Sums of squares for the gap of a 5-state chain with a matrix-product ground state

On an infinite chain with the states |0⟩, |1⟩, |2⟩, |3⟩, |4⟩, Ω has amplitudes ⋯A(s₁)A(s₂)⋯, where
A(0) = [[0,0,0], [2,0,0], [0,1,0]]
A(1) = [[1,0,0], [0,1,0], [0,0,0]]
A(2) = [[0,0,1], [0,0,0], [0,1,0]]
A(3) = [[0,0,0], [0,0,0], [0,0,1]]
A(4) = [[0,1,0], [0,0,2], [1,0,0]]
In H = Σhᵢ, each h projects 2 adjacent sites on the kernel of their density matrix in Ω. Bound the bulk gap Δ.

All bounds are rounded outwards (lower ones down, upper ones up). The percentage after “at least” comes from the printed bounds, and is rounded down.

The entries of A(s₁)A(s₂) give the 2-site states that occur in Ω:
(1,1): |11⟩ + |24⟩ + 2|40⟩
(1,2): |14⟩ + |20⟩ + |22⟩ + |41⟩
(1,3): |12⟩ + |23⟩ + 2|44⟩
(2,1): 2|01⟩ + 2|10⟩ + 2|44⟩
(2,2): 2|04⟩ + |11⟩ + 2|40⟩ + 2|42⟩
(2,3): 2|02⟩ + 2|14⟩ + 2|43⟩
(3,1): 2|00⟩ + 2|20⟩ + |34⟩ + |41⟩
(3,2): |01⟩ + |21⟩ + |30⟩ + |32⟩ + |44⟩
(3,3): 2|04⟩ + 2|24⟩ + |33⟩ + |42⟩
They span 9 of 25 dimensions. Products of length 2 span all 3×3 matrices and 3 sites have exactly 9 zero-energy states. So on any longer stretch those differ only by their end indices, and Ω is the infinite chain's only one. The range of h, split into the parts P that it does not mix, is the orthogonal complement, spanned by these orthogonal vectors (squared norms in brackets):
P₁: φ₁ = |03⟩ (1)
P₂: φ₂ = |13⟩ (1)
P₃: φ₃ = |31⟩ (1)
P₄: φ₄ = |02⟩ − |43⟩ (2); φ₅ = |00⟩ − |20⟩ + |22⟩ (3); φ₆ = |20⟩ + |22⟩ − 2|41⟩ (6); φ₇ = 2|00⟩ + |20⟩ − |22⟩ − 6|34⟩ (42); φ₈ = 12|00⟩ − 21|02⟩ + 42|14⟩ − 8|20⟩ − 20|22⟩ + 6|34⟩ − 14|41⟩ − 21|43⟩ (3486)
P₅: φ₉ = |12⟩ − |23⟩ (2); φ₁₀ = |21⟩ − |30⟩ (2); φ₁₁ = |01⟩ − |10⟩ − |32⟩ (3); φ₁₂ = |10⟩ + |12⟩ + |21⟩ + |23⟩ + |30⟩ − |32⟩ − |44⟩ (7); φ₁₃ = 14|01⟩ − 2|10⟩ + 12|12⟩ − 9|21⟩ + 12|23⟩ − 9|30⟩ + 16|32⟩ − 12|44⟩ (1050)
P₆: φ₁₄ = |04⟩ − |33⟩ − |42⟩ (3); φ₁₅ = 2|11⟩ − |40⟩ (5); φ₁₆ = 20|04⟩ + 6|11⟩ − 30|24⟩ + 55|33⟩ + 12|40⟩ − 35|42⟩ (5730)

The transfer map E(X) = ΣA(s)XA(s)ᵀ is [[1,1,1], [4,1,4], [1,2,1]] on X₁₁,X₂₂,X₃₃ and [[1,2,0], [2,0,2], [1,1,0]] on X₁₂,X₂₃,X₃₁ (likewise transposed). From (x + 2)x(x − 5)(x³ − x² − 6x − 2)² = 0 its top eigenvalue is λ = 5, with left eigenvector L = diag(4, 3, 4) and right R = diag(2, 5, 3). The next in modulus is 3.125, so the correlation length is 2.13.

Upper bound. Superpose, with phases zˣ = e^(ikx), the states in which site x has B in place of A, where B(0) = 4e₂₂, B(1) = e₁₂, B(2) = e₂₂ + e₃₃, B(3) = e₂₃, B(4) = 4e₂₁ + 2e₃₂ in matrix units eᵢⱼ. A term of H feels only the copies with B under it, and each φ with N ≠ 0 contributes:
φ | N = ⟨φ|BA + zAB⟩ | tr(N†LNR)/‖φ‖²
φ₁ | ze₃₃ | 12
φ₂ | ze₂₃ | 9
φ₄ | −ze₁₃ + ze₃₂ | 16
φ₅ | ze₁₃ + 6e₂₁ + ze₃₂ | 248/3
φ₆ | ze₁₃ − 6e₂₁ + (−2+3z)e₃₂ | 244/3 − 40 cos k
φ₇ | −ze₁₃ + 12e₂₁ − ze₃₂ | 64/3
φ₈ | (84−41z)e₁₃ + (30+168z)e₂₁ + (−56−27z)e₃₂ | 25492/249 + (912/83) cos k
φ₉ | ze₂₂ + (−1−z)e₃₃ | 39/2 + 12 cos k
φ₁₁ | −2e₁₁ + (3−2z)e₂₂ − ze₃₃ | 239/3 − 60 cos k
φ₁₂ | (2−4z)e₁₁ + (−3+z)e₂₂ − 3e₃₃ | 418/7 − (218/7) cos k
φ₁₃ | (−4−48z)e₁₁ + (6−16z)e₂₂ + (−36+28z)e₃₃ | 958/21 − (160/7) cos k
φ₁₄ | −ze₁₂ + (3−2z)e₂₃ + 4ze₃₁ | 265/3 − 36 cos k
φ₁₅ | (2−2z)e₁₂ − 4e₃₁ | 288/5 − 32 cos k
φ₁₆ | (6−41z)e₁₂ + (15−70z)e₂₃ + (18−40z)e₃₁ | 16.73 − (1342/191) cos k
The sum 691.87 − 206.04 cos k, over λ²tr(LR) = 875, is the energy per site: 0.5552 at k = 0. Copies 0,1,2,3 sites apart overlap by 472/175, 636/875, 156/175, 0.412, and the Fourier sum of all overlaps is the squared norm per site, 1458/175. So Δ ≤ 0.0667. The single mode Σₓe^(ikx)(Oₓ − ⟨O⟩)Ω with O = |4⟩⟨1| and k = 0 gives 0.338. Optimizing B on 1, 2, 3 sites (36, 180, 900 parameters, 9 s) gives Δ ≤ 0.0549, 0.0464, 0.0452 at k = 0.

Lower bounds. Let εₘ be the least nonzero level of m consecutive terms with open ends. Terms more than 1 apart commute, so their products are ≥ 0, and ‖h‖ ≤ 1. Squaring the block and adding its translates, as Knabe did, then gives Δ ≥ (mεₘ − 1)/(m − 1), which no length below makes positive. More flexibly, a semidefinite program makes Σᵢⱼhᵢhⱼ/(m − |i − j|) − γΣhᵢ/m + Y⊗1 − 1⊗Y ≥ 0 on the block, where Y acts on the excited states of m − 1 terms, within each class of strings that they connect. Over all translates Y cancels and only distant products are missing, so H² ≥ γH and Δ ≥ γ.
m | largest matrix | εₘ ≥ | unknowns in Y | γ | seconds
2 | 42 | 0.0749 | 39 | fails (≈ −0.52) | 0.07
3 | 209 | 0.0728 | 2190 | fails (≈ −0.0014) | 7

So Δ ≤ 0.0452, and none of these lower bounds is positive. The level ε₃ exceeds Δ by at least 61%. A ring of 6 sites has gap 0.0435 (uncertified).